Closed-form bounds for a benzenoid C₃₄H₂₀ hydrocarbon of eight rings in the Hubbard model

The molecule is C₃₄H₂₀, with the SMILES c1ccc2cc3c(ccc4c3ccc3c5c6ccccc6ccc5c5ccccc5c43)cc2c1. Its 34 carbons, numbered in that order, have one π orbital each, and the 41 bonds are 1–2–…–31, 32–33–34, 1–34, 4–33, 6–11, 7–32, 10–31, 14–31, 15–24, 16–21 and 25–30. The Hamiltonian is H = −t Σ hᵢⱼ + U Σ nᵢ↑nᵢ↓, where hᵢⱼ = Σσ (c†ᵢσ cⱼσ + h.c.) hops along a bond. Here t = 1 and U = 8, so energies are in units of t.

We bracket E₀, the lowest energy of this finite lattice model with 34 π electrons, from the bond graph and its spectrum. Working figures are rounded, while bounds come from interval arithmetic.

Bounds are rounded outwards (lower ones down, upper ones up), and working figures to the nearest. Gaps and percentages come from the printed bounds.

The graph is bipartite, with the 17 atoms 1, 3, 5, 7, 9, 11, 13, 15, 17, 19, 21, 23, 25, 27, 29, 31 and 33 on one sublattice and 17 on the other, so by Lieb's theorem the ground state has spin 0. Its adjacency matrix A has no zero eigenvalues, and the eigenvalues are ±x, where y = x² solves y¹⁷ − 41y¹⁶ + 758y¹⁵ − … − 2500 = 0. So x = 2.61898, 2.43765, 2.22478, 2.09506, 1.82071, 1.68869, 1.50382, 1.45157, 1.29081, 1.26594, 1.19559, 1 (twice), 0.83459, 0.68421, 0.53412 and 0.42015. Dropping the repulsion gives E₀ ≥ −2Σx ≥ −48.134.

At half filling the repulsion equals 4Σ(nᵢ − 1)². Give each atom all of its repulsion and half of each hop. Its d neighbours act as one orbital with hopping √d/2, so that star's lowest energy is 2 − √(4 + d). With 20 of degree 2 and 14 of degree 3, E₀ ≥ −20×0.4495 − 14×0.6458 = −18.0312.

Langer and Mattis's bound splits H − 68 by spin, into two copies of Tσ + 2Σsᵢ(nᵢσ − ½), where Tσ is one spin's hopping and sᵢ = 2nᵢ,−σ − 1 = ±1 is conserved. With s the diagonal matrix of those signs, each is at least −½tr√(A² + 4 − 2(As + sA)). Changing sign on one sublattice reverses only the last term, so by concavity it can be dropped:
E₀ ≥ 68 − tr√(A² + 4) ≈ 68 − 2(3.29531 + 3.15312 + 2.99160 + 2.89642 + 2.70462 + 2.61757 + 2.50229 + 2.47125 + 2.38038 + 2.36698 + 2.33011 + 2×2.23607 + 2.16715 + 2.11380 + 2.07009 + 2.04366) = −17.15298, and the certified bound is E₀ ≥ −17.153.

Counting closed walks avoids the eigenvalues. From tr A² = 82, Jensen's inequality gives E₀ ≥ 68 − 34√(41/17 + 4) ≥ −18.093. The graph has 41 bonds, 62 two-bond paths, 96 three-bond paths, 14 three-armed stars and eight 6-cycles, so tr A⁴ = 2×41 + 4×62 = 330 and tr A⁶ = 2×41 + 12×62 + 6×96 + 12×14 + 12×8 = 1666. The Gauss rule with these moments of y = x² has nodes at the roots of 281y² − 1849y + 1732, 1.1312 and 5.4489, with weights 23.9160 and 10.0840. It can only overestimate √(y + 4), whose fourth derivative is negative, so E₀ ≥ −17.173, which recovers 98% of the 0.940 that Jensen lost.

For upper bounds, let the two spins fill the negative levels of −A with opposite staggered potentials ±Δ. At Δ = 3.7, with ω = √(x² + Δ²), each eigenvalue ±x contributes −x²/ω to the hopping energy and Δ/ω to the total staggered moment.

x | eigenvalues | ω | x²/ω | Δ/ω
2.61898 | 2 | 4.53311 | 1.51310 | 0.81622
2.43765 | 2 | 4.43082 | 1.34109 | 0.83506
2.22478 | 2 | 4.31737 | 1.14645 | 0.85700
2.09506 | 2 | 4.25197 | 1.03229 | 0.87018
1.82071 | 2 | 4.12371 | 0.80388 | 0.89725
1.68869 | 2 | 4.06715 | 0.70115 | 0.90973
1.50382 | 2 | 3.99393 | 0.56623 | 0.92641
1.45157 | 2 | 3.97455 | 0.53014 | 0.93092
1.29081 | 2 | 3.91870 | 0.42519 | 0.94419
1.26594 | 2 | 3.91058 | 0.40981 | 0.94615
1.19559 | 2 | 3.88837 | 0.36762 | 0.95156
1.00000 | 4 | 3.83275 | 0.26091 | 0.96536
0.83459 | 2 | 3.79296 | 0.18364 | 0.97549
0.68421 | 2 | 3.76273 | 0.12442 | 0.98333
0.53412 | 2 | 3.73835 | 0.07631 | 0.98974
0.42015 | 2 | 3.72378 | 0.04741 | 0.99361

The hopping energy is −19.58110, and the moment per atom is m = 0.926915. Each atom's double occupancy is (1 − mᵢ²)/4, and uneven moments only lower the total, so this spin-density wave's repulsion is at most 68(1 − m²) ≈ 9.57634, and E₀ ≤ −10.004. A self-consistent unrestricted determinant reaches −10.017, with |n↑ − n↓| = 0.94 (1, 2, 3, 5, 8, 9, 12, 13, 17, 18, 19, 20, 22, 23, 26, 27, 28, 29, 32, 34) and 0.91 (4, 6, 7, 10, 11, 14, 15, 16, 21, 24, 25, 30, 31, 33) on the atoms in brackets.

A product of singlets puts the six-electron ground state on the hexagons {1, 2, 3, 4, 33, 34}, {10, 11, 12, 13, 14, 31}, {15, 16, 21, 22, 23, 24} and {25, 26, 27, 28, 29, 30} (at most −2.0481 each) and the two-electron one on 5–6, 7–32, 8–9, 17–18 and 19–20 (4 − √20 = −0.47214 each). The other 12 bonds average to zero, so E₀ ≤ −10.553.

With the product of singlets, −17.153 ≤ E₀ ≤ −10.553, a gap of 63% of that state's binding energy from separate atoms. The ground state is also a trial state at any other U′, with energy E₀ + (U′ − 8)D, where D = Σ⟨nᵢ↑nᵢ↓⟩. Langer and Mattis's bound is −28.095 at U′ = 3.5 and −6.402 at U′ = 25, so (−6.402 + 10.553)/17 ≤ D ≤ (−10.553 + 28.095)/4.5. The mean double occupancy D/34 therefore lies between 0.007 and 0.115.